Ising model on the square lattice, with J₁, J₃, W and h

The infinite square lattice consists of the integer points (x, y), with metric R² = x² + y². Each site has a spin σ = ±1, and H = Σ J σᵢσⱼ + Σ W σᵢσⱼσₖ − Σ h σᵢ, counting each pair once, with couplings labelled by symmetry class. W acts on every image of the right triangle (0,0), (2,0), (0,1) (8 per site).

class | R² | example | pairs per site
1 | 1 | (0,0) to (1,0) | 2
3 | 4 | (0,0) to (2,0) | 2

Bound the ground-state energy per site, E₀, for (J₁, J₃, W, h) = (12, 12, −1, 7), (3, 1, 1, 9), (3, 1, 1, 1), (4, 2, −1, 1) and (8, 5, −2, 13).

With spatial averages M = ⟨σ⟩, C = ⟨σᵢσⱼ⟩ and T = ⟨σᵢσⱼσₖ⟩, the energy per site is E = 2J₁C₁ + 2J₃C₃ + 8WT − hM. An inequality that holds in every state of a small cluster can be averaged over all the cluster's symmetry images. That makes it a linear constraint on these moments in any configuration, periodic or not. Below, a, b, c, … are the values on a cluster's sites, in order, and brackets give the classes of their pairs. Each step adds a constraint that the last optimum violates, and minimizes E again. The steps were picked from a wider search, with the final certificate known.

For (12, 12, −1, 7), E = −7M + 24C₁ + 24C₃ − 8T. Term by term, E ≥ −63 at the moments (M, C₁, C₃, T) = (1, −1, −1, 1).
On the pair a (0,0), b (2,0) [in class 3], L₁ = ⟨(1−a)(1−b)⟩ = 1 − 2M + C₃ ≥ 0. It was −2 at the last optimum; now linear programming gives E ≥ −56 at (0, −1, −1, 1).
On the straight row a (0,0), b (1,0), c (2,0) [ab, bc in class 1; ac in 3], ⟨(a+b+c)²⟩ = 3 + 4C₁ + 2C₃ ≥ 1, as the sum is odd, so L₂ = 1 + 2C₁ + C₃ ≥ 0. It was −2; now E ≥ −32 at (0, 0, −1, 1).
On (0,0), (2,0), (0,1) [ab in class 3; abc in T], ⟨(1−a)(1−b)(1−c) + (1+a)(1+b)(1−c)⟩ = 2 − 2M + 2C₃ − 2T, so L₃ = 1 − M + C₃ − T ≥ 0. It was −1; now E ≥ −25 at (−1, 0, −1, 1).
On the sites of L₁, L₄ = ⟨(1+a)(1+b)⟩ = 1 + 2M + C₃ ≥ 0. It was −2; now E ≥ −24 at (0, 0, −1, 0).
The certificate is E + 24 = 12L₂ + 8L₃ + (1/2)L₄ + (7/2)(1 + C₃), in which no term is negative. From above, a search of periodic cells suggests σ = −1 only where x − y ≡ 0, 1 mod 4 (4-site cell). Per cell 4 of 8 and 8 of 8 pairs are antiparallel, which matches the optimum, so E₀ = −24.
Relative to the ordering energy (a uniformly random configuration’s energy minus this one’s), 24, the gap went 163%, 133%, 33%, 4.2%, 0, and dropping one constraint reopens it to 100% (L₂), 33% (L₃) or 4.2% (L₄). For general couplings the multipliers are J₁ on L₂, −8W on L₃, (−8W − h)/2 on L₄ and (4J₃ + 24W + h − 2J₁)/2 on (1 + C₃). Varying J₃ alone, the proof holds for J₃ ≥ 41/4.

For (3, 1, 1, 9), E = −9M + 6C₁ + 2C₃ + 8T. With L₁ to L₄, E ≥ −21 at (1, −1, 1, −1).
On (0,0), (1,0) [in class 1], L₅ = ⟨(1−a)(1−b)⟩ = 1 − 2M + C₁ ≥ 0. It was −2; now E ≥ −41/3 at (1/3, −1/3, −1/3, −1).
On the rectangle a (0,0), b (2,0), c (0,1), d (2,1), add these lines, whose means follow the arrows:
  ac + bd → 2C₁
  abc + abd + acd + bcd → 4T
Over 2⁴ states the least sum is −2, so L₆ = 1 + C₁ + 2T ≥ 0. It was −4/3; now E ≥ −9 at (1, 1, 1, −1).
On (0,0), (2,0), (0,1) [ac in class 1; abc in T], ⟨(1−a)(1−b)(1+c) + (1+a)(1−b)(1−c)⟩ = 2 − 2M − 2C₁ + 2T, so L₇ = 1 − M − C₁ + T ≥ 0. It was −2; now E ≥ −17/2 at (1/2, 0, 0, −1/2).
The certificate is E + 17/2 = 2L₁ + (19/8)L₅ + (31/8)L₆ + (1/4)L₇. Take σ = −1 only where x − y ≡ 0 mod 4 (4-site cell). Per cell 4 of 8 and 4 of 8 pairs are antiparallel, which matches the optimum, so E₀ = −17/2.
Relative to the ordering energy, 17/2, the gap went 147%, 61%, 5.9%, 0, and dropping one constraint reopens it to 24% (L₁), 53% (L₅), 61% (L₆) or 5.9% (L₇). The simpler choice of σ = −1 only where x − y ≡ 0 mod 3 (3-site cell) has moments (1/3, −1/3, −1/3, −1/3), so the certificate's nonzero term is L₇ = 2/3, and it lies (1/4)·(2/3) = 1/6 above the lower bound.

For (3, 1, 1, 1), E = −M + 6C₁ + 2C₃ + 8T. With L₁ to L₇, E ≥ −6 at (0, 0, −1, −1/2).
On the sites of L₆, add:
  ab + cd → 2C₃
  abc + abd + acd + bcd → 4T
Over 2⁴ states the least sum is −2, so L₈ = 1 + C₃ + 2T ≥ 0. It was −1; now E ≥ −17/3 at (1/3, −1/3, −1/3, −1/3).
The certificate is E + 17/3 = (1/2)L₁ + (7/6)L₂ + (11/3)L₆ + (1/3)L₈. Take σ = −1 only where x − y ≡ 0 mod 3 (3-site cell). Per cell 4 of 6 and 4 of 6 pairs are antiparallel, which matches the optimum, so E₀ = −17/3.
Relative to the ordering energy, 17/3, the gap went 5.9%, 0, and dropping one constraint reopens it to 41% (L₂), 112% (L₆) or 5.9% (L₈). Dropping just L₁ costs nothing. As C₁ = −1/3 + (1/3)L₂ + (1/3)L₆ − (1/3)L₈, any configuration within ε of E₀ has −1/3 − ε ≤ C₁ ≤ −1/3 + (2/7)ε.

For (4, 2, −1, 1), E = −M + 8C₁ + 4C₃ − 8T. With L₁ to L₈, E ≥ −61/5 at (1/5, −3/5, 1/5, 1).
On the sites of L₆, add:
  ac + bd → 2C₁
  −(abc + abd + acd + bcd) → −4T
Over 2⁴ states the least sum is −2, so L₉ = 1 + C₁ − 2T ≥ 0. It was −8/5; now E ≥ −51/7 at (−1/7, −1/7, −5/7, 3/7).
On a (0,0), b (2,0), c (0,1), d (2,1), e (0,2), add:
  −(a + e) − 2b → −4M
  3ac + ce → 4C₁
  2(ae + cd) → 4C₃
  ad − de → 0, in a further class 4, with R² = 5
  −(acd + cde) − 2(abc + abd + bcd) → −8T
Over 2⁵ states the least sum is −4, so L₁₀ = 1 − M + C₁ + C₃ − 2T ≥ 0. It was −4/7; now E ≥ −19/3 at (−1/3, −1/3, −1/3, 1/3).
The certificate is E + 19/3 = 2L₂ + (1/3)L₄ + (7/3)L₉ + (5/3)L₁₀. Take σ = +1 only where x − y ≡ 0 mod 3 (3-site cell). Per cell 4 of 6 and 4 of 6 pairs are antiparallel, which matches the optimum, so E₀ = −19/3.
Relative to the ordering energy, 19/3, the gap went 93%, 15%, 0, and dropping one constraint reopens it to 42% (L₂), 11% (L₄), 74% (L₉) or 15% (L₁₀). As M = −1/3 + (1/3)L₄ + (1/3)L₉ − (1/3)L₁₀, any configuration within ε of E₀ has −1/3 − (1/5)ε ≤ M ≤ −1/3 + ε.

For (8, 5, −2, 13), E = −13M + 16C₁ + 10C₃ − 16T. With L₁ to L₁₀, E ≥ −67/5 at (1/5, −3/5, 1/5, 1/5).
On a (1,−1), b (−1,0), c (0,0), d (1,0), e (2,0), f (3,0), g (0,1), k (1,1), l (2,1), add:
  −2(b + f) − 3(g + l) − 4(a + d) − 5(c + e) → −28M
  6ad + 4(cd + de) + 3(cg + el + gk + kl) + 2(bc + dk + ef) → 32C₁
  6gl + 4ce + 2ak → 12C₃
  3(cl + eg) − (ab + af + ag + al + bk + fk) → 0, in class 4
  −(abd + adf + bdk + dfk) − 2(ceg + cel) − 3(agk + akl + cgl + egl) → −20T
Over 2⁹ states the least sum is −20, so L₁₁ = 5 − 7M + 8C₁ + 3C₃ − 5T ≥ 0. It was −8/5; now E ≥ −12 at (2/9, −2/9, −5/9, 0).
On a (−1,0), b (0,0), c (1,0), d (0,2), add:
  −(a + b + c + d) → −4M
  ab + bc → 2C₁
  ac + bd → 2C₃
  −(abd + bcd) → −2T
Over 2⁴ states the least sum is −2, so L₁₂ = 1 − 2M + C₁ + C₃ − T ≥ 0. It was −2/9; now E ≥ −107/9 at (1/9, −1/3, −1/3, 1/9).
The certificate is E + 107/9 = (23/18)L₂ + (97/18)L₁₀ + (17/18)L₁₁ + (1/2)L₁₂. Take σ = −1 only at (0,0), (2,0), (1,1), (1,2), with periods (3,0), (0,3) (9-site 3×3 cell). Per cell 12 of 18 and 12 of 18 pairs are antiparallel, which matches the optimum, so E₀ = −107/9.
Relative to the ordering energy, 107/9, the gap went 13%, 0.93%, 0, and dropping one constraint reopens it to 7.8% (L₂), 21% (L₁₀), 13% (L₁₁) or 0.93% (L₁₂). The simpler choice of σ = −1 only where x − y ≡ 0, 1 mod 4 (4-site cell) has moments (0, 0, −1, 0), so the certificate's nonzero term is L₁₁ = 2, and it lies (17/18)·2 = 17/9 above the lower bound.

The searches whose results were kept took 1 s.